Handy–Bessis bounds for the potential −4/r − r² inside a hard wall at r = 6 (three dimensions, ℓ = 0)

A particle in three dimensions has H = ½p² + V(r) inside a hard wall at r = 6, with V = −4/r − r² and ħ = m = 1. Its angular momentum is ℓ = 0. Bound the lowest level of this sector, E₀.

Bounds, including derived ones, are rounded outwards (lower ones down, upper ones up). Widths and widening factors come from the printed numbers.

The reduced radial function u obeys −0.5u″ + Uu = Eu, with U = V, and vanishes at the origin like r. The lowest state has no node, so μₜ = ∫rᵗ Gu dr, with G = r, are the moments of a positive measure. For a test function Gh, (H − E)Gh = GR with
  R = −0.5h″ − r⁻¹h′ + (−r² − 4r⁻¹ − E)h.
At E = E₀, ∫GRu dr = −σh(6), where σ = 0.5r |u′| at r = 6. Taking h = rᵗ gives
  −μₜ₊₂ − Eμₜ − 4μₜ₋₁ − 0.5t(t + 1)μₜ₋₂ + σ·6ᵗ = 0
With μ₀ = 1, in terms of E, μ₁, μ₋₁ and μ₂,
  σ = E + 4μ₋₁ + μ₂
  μ₃ = −4 + 6E − Eμ₁ + 23μ₋₁ + 6μ₂
  μ₄ = −3 + 36E − 4μ₁ + 144μ₋₁ + 36μ₂ − Eμ₂
  μ₅ = 220E − 6E² − 6μ₁ + E²μ₁ + 864μ₋₁ − 23Eμ₋₁ + 212μ₂ − 6Eμ₂

Their Hankel matrix must be positive, also when weighted by 6r⁻¹ − 1. For instance,
  μ₁μ₃ − μ₂² = −4μ₁ + 6Eμ₁ − Eμ₁² + 6μ₁μ₂ + 23μ₁μ₋₁ − μ₂² ≥ 0
  μ₂μ₄ − μ₃² = −16 + 48E − 36E² − 8Eμ₁ + 12E²μ₁ + 45μ₂ − 36Eμ₂ + 184μ₋₁ − 276Eμ₋₁ − E²μ₁² − 4μ₁μ₂ + 12Eμ₁μ₂ + 46Eμ₁μ₋₁ − Eμ₂² − 132μ₂μ₋₁ − 529μ₋₁² ≥ 0
Where that fails, some h has R > 0 and is not negative at a wall, which the integral above forbids at E₀. At E = −28.7,
  h = −r⁶ + 160r⁴ − 1140r³ + 2600r² − 1400r + 340
  h′ = −6r⁵ + 640r³ − 3420r² + 5200r − 1400
  h″ = −30r⁴ + 1920r² − 6840r + 5200
  R = r⁸ − 188.7r⁶ + 1144r⁵ + 2013r⁴ − 31958r³ + 77240r² − 43740r + 7558 + 40r⁻¹
R is positive for 0 < r < 6, with minimum 61 at r ≈ 5.57. As h > 0 too, the local energy E + R/h exceeds E, and E₀ > −28.7 (Barta).
At E = −27,
  h = −r⁸ + 20r⁷ − 105r⁶ − 435r⁵ + 6875.5r⁴ − 28580r³ + 50424r² − 33077.5r + 8169.06
  h′ = −8r⁷ + 140r⁶ − 630r⁵ − 2175r⁴ + 27502r³ − 85740r² + 100848r − 33077.5
  h″ = −56r⁶ + 840r⁵ − 3150r⁴ − 8700r³ + 82506r² − 171480r + 100848
  R = r¹⁰ − 20r⁹ + 78r⁸ + 979r⁷ − 9754.5r⁶ + 16695r⁵ + 139159.5r⁴ − 759559.5r³ + 1398843.94r² − 923308.5r + 201602.62 + 401.26r⁻¹
R is positive for 0 < r < 6, with minimum 0.13 at r ≈ 5.31. Here h(6) = 0.06, and h changes sign at r ≈ 4.70 and just inside the wall. Kept only where h < 0, so that hR < 0, the test function is a trial state of energy below E, so E₀ < −27.
The table has the best bounds found as more moments are used, each with an exactly checked h. Diagonalization guides the search for E. The interval's width is relative to the first excitation energy in this sector, E₁ − E₀ ≈ 6.42.

moments up to | matrix size | E₀ | width | seconds
r² | 2 | none | — | 0.02
r⁴ | 3 | [−36.8, −4.4] | 5.0 | 0.05
r⁶ | 4 | [−31.5, −6.4] | 3.9 | 0.06
r⁸ | 5 | [−28.4, −8.9] | 3.0 | 0.07
r¹⁰ | 6 | [−27.54, −27.06] | 0.075 | 0.07
r¹² | 7 | [−27.51, −27.325] | 0.029 | 0.08
r¹⁴ | 8 | [−27.382, −27.369] | 0.0020 | 0.09
r¹⁶ | 9 | [−27.3765, −27.3718] | 7.3×10⁻⁴ | 0.1
r²⁰ | 11 | [−27.375425, −27.375363] | 9.7×10⁻⁶ | 0.2
r²⁴ | 13 | [−27.3753802, −27.3753786] | 2.5×10⁻⁷ | 0.3

With moments up to r¹⁰: leaving out the matrix weighted by 6r⁻¹ − 1 widens the interval to [−28.4, −27.03], by a factor of 2.9.

Let E* be the lowest level for ℓ = 1. With test functions r² h, and now μₜ = ∫rᵗ r² u dr and σ = 0.5r² |u′| at r = 6,
  R = −0.5h″ − 2r⁻¹h′ + (−r² − 4r⁻¹ − E)h
  −μₜ₊₂ − Eμₜ − 4μₜ₋₁ − 0.5t(t + 3)μₜ₋₂ + σ·6ᵗ = 0
  σ = E + 4μ₋₁ + μ₂
  μ₃ = −4 + 6E − Eμ₁ + 22μ₋₁ + 6μ₂
  μ₄ = −5 + 36E − 4μ₁ + 144μ₋₁ + 36μ₂ − Eμ₂
At E = −28.4,
  h = r⁶ − 1000r⁵ + 15500r⁴ − 83000r³ + 168400r² − 88000r + 35000
  h′ = 6r⁵ − 5000r⁴ + 62000r³ − 249000r² + 336800r − 88000
  h″ = 30r⁴ − 20000r³ + 186000r² − 498000r + 336800
  R = −r⁸ + 1000r⁷ − 15471.6r⁶ + 54596r⁵ + 275773r⁴ − 2311200r³ + 4862560r² − 2425800r + 504000 + 36000r⁻¹
R is positive for 0 < r < 6, with minimum 100 at r ≈ 5.53. Also h > 0, so E* > −28.4.
Moments up to r²⁴ put E* in [−27.34129086, −27.34129043], and E* − E₀ in [0.03408774, 0.03408977].